Critical couplings of the tail 1/r⁵ outside a hard core, from Birman–Schwinger traces

In the continuum in three dimensions, H = −∇² − g v(r) (ħ = 1, mass ½), with v(r) = 1/r⁵ outside a hard core at r = 1, where the wavefunction vanishes. Bound states with ℓ = 3 appear at couplings g₁ < g₂ < …. Bound the first two from the sums Tₙ = Σⱼ gⱼ⁻ⁿ, then repeat for ℓ = 4 and for ℓ = 5.

Bounds are rounded outwards (lower ones down, upper ones up). Percentages come from the printed numbers.

At zero energy the decaying radial function is f/r⁴, with f″ − 6f′/r = −g v f and f(∞) = 1. It fits the core when the Jost function D(g) = f(1) vanishes. In f = Σ(−g)ⁿfₙ, with f₀ = 1, the step from v fₙ to fₙ₊₁ turns r^(−p) into r^(2−p)/((p − 2)(p + 5)). With D = Σ(−g)ⁿdₙ:

v f₀ = 1/r⁵
f₁ = 1/(30r³)
d₁ = 1/30 ≈ 0.03333333
v f₁ = 1/(30r⁸)
f₂ = 1/(2340r⁶)
d₂ = 1/2340 ≈ 0.0004273504
v f₂ = 1/(2340r¹¹)
f₃ = 1/(336960r⁹)
d₃ = 1/336960 ≈ 2.967711×10⁻⁶
v f₃ = 1/(336960r¹⁴)
f₄ = 1/(76826880r¹²)
d₄ = 1/76826880 ≈ 1.301628×10⁻⁸
d₅ = 1/25352870400, d₆ = 1/11408791680000

Decimals are shown rounded, and later steps use unrounded values. D is the determinant Π(1 − g/gⱼ) of a positive kernel, so T₁ = d₁, T₂ = d₁T₁ − 2d₂, and so on by Newton's identities:

T₂ = 1/900 − 1/1170 = 1/3900 ≈ 0.0002564103
T₃ = 1/117000 − 1/70200 + 1/112320 = 1/312000 ≈ 3.205128×10⁻⁶
T₄ = 1/9360000 − 1/9126000 + 1/10108800 − 1/19206720 = 17/385320000 ≈ 4.411917×10⁻⁸
T₅ ≈ 6.252182×10⁻¹⁰, T₆ ≈ 8.949514×10⁻¹²

Positivity means Tₙ^(−1/n) < g₁ < Tₙ₋₁/Tₙ. By Bonferroni's inequalities, the first zero of D cut off at order n is a lower bound for odd n and an upper one for even n. A validated node count gives 69.4443 < g₁ < 69.4444, and brackets give each printed bound's relative error, from the middle of that interval.

n | Tₙ^(−1/n) | Tₙ₋₁/Tₙ | zero at order n
1 | 30.0 (57%) | none | 30.0 (57%)
2 | 62.4 (10%) | 130.0 (87%) | none
3 | 67.8 (2.4%) | 80.0 (15%) | 52.3 (25%)
4 | 68.99 (0.65%) | 72.7 (4.7%) | none
5 | 69.30 (0.21%) | 70.6 (1.7%) | 67.3 (3.1%)
6 | 69.401 (0.062%) | 69.87 (0.61%) | 69.78 (0.48%)

Four traces also define a 2×2 Ritz problem, (T₁ − gT₂)(T₃ − gT₄) = (T₂ − gT₃)², or g² − 624g + 39520 = 0. Its roots G₁ ≈ 71.534 and G₂ ≈ 552.47 give g₁ ≤ 71.6, 1.5 times closer than T₃/T₄, and g₂ ≤ 553. Taking G₂⁻⁴ ≈ 1.07×10⁻¹¹ out of T₄ raises that trace's bound from 68.9990 to g₁ ≥ 69.0032, which removes 0.94% of its error. Taking G₁⁻³ ≈ 2.7319×10⁻⁶ out of T₃ gives g₂ ≥ 128, which is 28% below the node count's g₂ ≈ 177.04.

For ℓ = 4, the divisor is (p − 2)(p + 7):
v f₀ = 1/r⁵
f₁ = 1/(36r³)
d₁ = 1/36 ≈ 0.02777778
v f₁ = 1/(36r⁸)
f₂ = 1/(3240r⁶)
d₂ = 1/3240 ≈ 0.0003086420
v f₂ = 1/(3240r¹¹)
f₃ = 1/(524880r⁹)
d₃ = 1/524880 ≈ 1.905197×10⁻⁶
d₄ = 1/132269760
T₂ = 1/1296 − 1/1620 = 1/6480 ≈ 0.0001543210
T₃ = 1/233280 − 1/116640 + 1/174960 = 1/699840 ≈ 1.428898×10⁻⁶
T₄ = 1/25194240 − 1/20995200 + 1/18895680 − 1/33067440 = 13/881798400 ≈ 1.474260×10⁻⁸
Then g² − 810g + 68040 = 0, so 90.75 ≤ g₁ ≤ 95.2 and, from T₃, 154 ≤ g₂ ≤ 715.

For ℓ = 5, the divisor is (p − 2)(p + 9):
v f₀ = 1/r⁵
f₁ = 1/(42r³)
d₁ = 1/42 ≈ 0.02380952
v f₁ = 1/(42r⁸)
f₂ = 1/(4284r⁶)
d₂ = 1/4284 ≈ 0.0002334267
v f₂ = 1/(4284r¹¹)
f₃ = 1/(771120r⁹)
d₃ = 1/771120 ≈ 1.296815×10⁻⁶
d₄ = 1/212829120
T₂ = 1/1764 − 1/2142 = 1/9996 ≈ 0.0001000400
T₃ = 1/419832 − 1/179928 + 1/257040 = 1/1399440 ≈ 7.145715×10⁻⁷
T₄ = 1/58776480 − 1/42822864 + 1/32387040 − 1/53207280 = 11/1915133640 ≈ 5.743724×10⁻⁹
Then g² − 1020g + 109480 = 0, so 114.8 ≤ g₁ ≤ 122.0 and, from T₃, 183 ≤ g₂ ≤ 899.

In these two cases node counts give g₁ ≈ 91.590 and 116.28, and g₂ ≈ 214.37 and 254.43, so g₂/g₁ goes from 2.55 to 2.34 and 2.19. Bargmann's 1/T₁ now falls short of g₁ by 61% and 64%, and T₂^(−1/2) by 12% and 14%. Since 122.0 < 128, the first ℓ = 5 level binds before the second ℓ = 3 level.